Landau levels with both Rashba and Dresselhaus coupling

An electron in the continuum plane has H = ½π² + 0.4(σ_xπ_y − σ_yπ_x) + 0.8(σ_xπ_x − σ_yπ_y) − 0.2σ_z, with π = p + (−y, x) for a field B = 2, Pauli matrices σ and ħ = m = e = 1. With n the Landau index, the parity (−1)ⁿσ_z is conserved. Enclose E, the second Landau level of parity −1.

Bounds, including intermediate ones, are rounded outwards (lower ones down, upper ones up). Relative gaps and percentages come from the printed numbers.

The state (n, σ_z) has energy 2(n + ½) − 0.2σ_z. The Rashba term joins (n, ↑) to (n + 1, ↓), with the squared element 2·2·0.4²(n + 1) = 0.64(n + 1). The Dresselhaus term joins (n, ↓) to (n + 1, ↑), with 2.56(n + 1). The sector is a chain with energies aᵢ and bonds bᵢ from i to i + 1:
i | n, spin | aᵢ | bᵢ²
0 | 0, ↓ | 1.2 | 2.56
1 | 1, ↑ | 2.8 | 1.28
2 | 2, ↓ | 5.2 | 7.68
3 | 3, ↑ | 6.8 | 2.56
4 | 4, ↓ | 9.2 | 12.8
5 | 5, ↑ | 10.8 | 3.84
6 | 6, ↓ | 13.2 | 17.92
7 | 7, ↑ | 14.8 | 5.12
8 | 8, ↓ | 17.2 | 23.04
9 | 9, ↑ | 18.8 | 6.4

Cutting the chain gives upper bounds. For lower bounds, Cauchy–Schwarz trades each bond b of the tail for shifts −w and −b²/w of its two sites. If the tail then stays above ε, there are at most as many levels below ε as negative pivots dᵢ = aᵢ − ε − bᵢ²/dᵢ₊₁.

Keep 4 sites, with w alternating between 0.52 and 1.7 from b₃ on. Site 4 becomes 9.2 − 1.7 − 2.56/0.52 ≥ 2.57, and site 5 becomes 10.8 − 0.52 − 12.8/1.7 ≥ 2.75. Every two sites these rise by 1.5 and 0.99. At ε = 2.54:
  d₃ = 4.26 − 0.52 ≈ 3.74
  d₂ = 2.66 − 7.68/3.74 ≈ 0.60652
  d₁ = 0.26 − 1.28/0.60652 ≈ −1.8504
  d₀ = −1.34 + 2.56/1.8504 ≈ 0.043
With one negative pivot, E ≥ 2.54. The plain cut at ε = 2.67 has
  d₃ = 4.13
  d₂ = 2.53 − 7.68/4.13 ≈ 0.6704
  d₁ = 0.13 − 1.28/0.6704 ≈ −1.779
  d₀ = −1.47 + 2.56/1.779 ≈ −0.031
With two negative pivots, E ≤ 2.67.

Keep 8 sites, with w alternating between 0.39 and 1.5 from b₇ on. Site 8 becomes 17.2 − 1.5 − 5.12/0.39 ≥ 2.571794, and site 9 becomes 18.8 − 0.39 − 23.04/1.5 ≥ 3.050000. Every two sites these rise by 0.72 and 0.59. At ε = 2.549957:
  d₇ = 12.250043 − 0.39 ≈ 11.860043
  d₆ = 10.650043 − 17.92/11.860043 ≈ 9.139087
  d₅ = 8.250043 − 3.84/9.139087 ≈ 7.8298697
  d₄ = 6.650043 − 12.8/7.8298697 ≈ 5.0152776
  d₃ = 4.250043 − 2.56/5.0152776 ≈ 3.73960266
  d₂ = 2.650043 − 7.68/3.73960266 ≈ 0.59634888
  d₁ = 0.250043 − 1.28/0.59634888 ≈ −1.8963516
  d₀ = −1.349957 + 2.56/1.8963516 ≈ 0.0000036
With one negative pivot, E ≥ 2.549957. The plain cut at ε = 2.549969 has
  d₇ = 12.250031
  d₆ = 10.650031 − 17.92/12.250031 ≈ 9.1871776
  d₅ = 8.250031 − 3.84/9.1871776 ≈ 7.83205715
  d₄ = 6.650031 − 12.8/7.83205715 ≈ 5.01572219
  d₃ = 4.250031 − 2.56/5.01572219 ≈ 3.739635906
  d₂ = 2.650031 − 7.68/3.739635906 ≈ 0.596355136
  d₁ = 0.250031 − 1.28/0.596355136 ≈ −1.89634106
  d₀ = −1.349969 + 2.56/1.89634106 ≈ −0.00000087
With two negative pivots, E ≤ 2.549969.

In exact arithmetic, with gaps relative to the cyclotron energy 2:
sites | first w | lower | upper | relative gap | seconds
2 | 1.6 | 1.9 | 3.8 | 0.95 | 0.03
3 | 2.1 | 2.52 | 3.33 | 0.41 | 0.03
4 | 0.52 | 2.54 | 2.67 | 0.065 | 0.04
5 | 1.7 | 2.548 | 2.580 | 0.016 | 0.03
6 | 0.43 | 2.5499 | 2.5520 | 0.0011 | 0.04
8 | 0.39 | 2.549957 | 2.549969 | 6.0e-6 | 0.04
10 | 0.38 | 2.549957684 | 2.549957715 | 1.6e-8 | 0.04

The eigenstate's weights on sites 0 to 7 are about 0.1708, 0.1216, 0.4375, 0.2403, 0.0244, 0.0051, 2.3e-4 and 3.0e-5 (uncertified). They give ⟨σ_z⟩ ≈ −0.266. Second-order perturbation theory from site 1 gives 2.8 + 2.56/1.6 − 1.28/2.4 ≈ 3.867, which is above the best upper bound by 66% of 2.

The first three levels of each parity:
parity | level | lower | upper
+1 | 1 | 0.38785 | 0.38786
+1 | 2 | 1.79723 | 1.79724
+1 | 3 | 4.26777 | 4.26778
−1 | 1 | 0.11360 | 0.11361
−1 | 2 | 2.54995 | 2.54996
−1 | 3 | 4.10195 | 4.10196
The ground level has parity −1, and the first gap lies between 0.27424 and 0.27426, against 0.4 without spin–orbit coupling.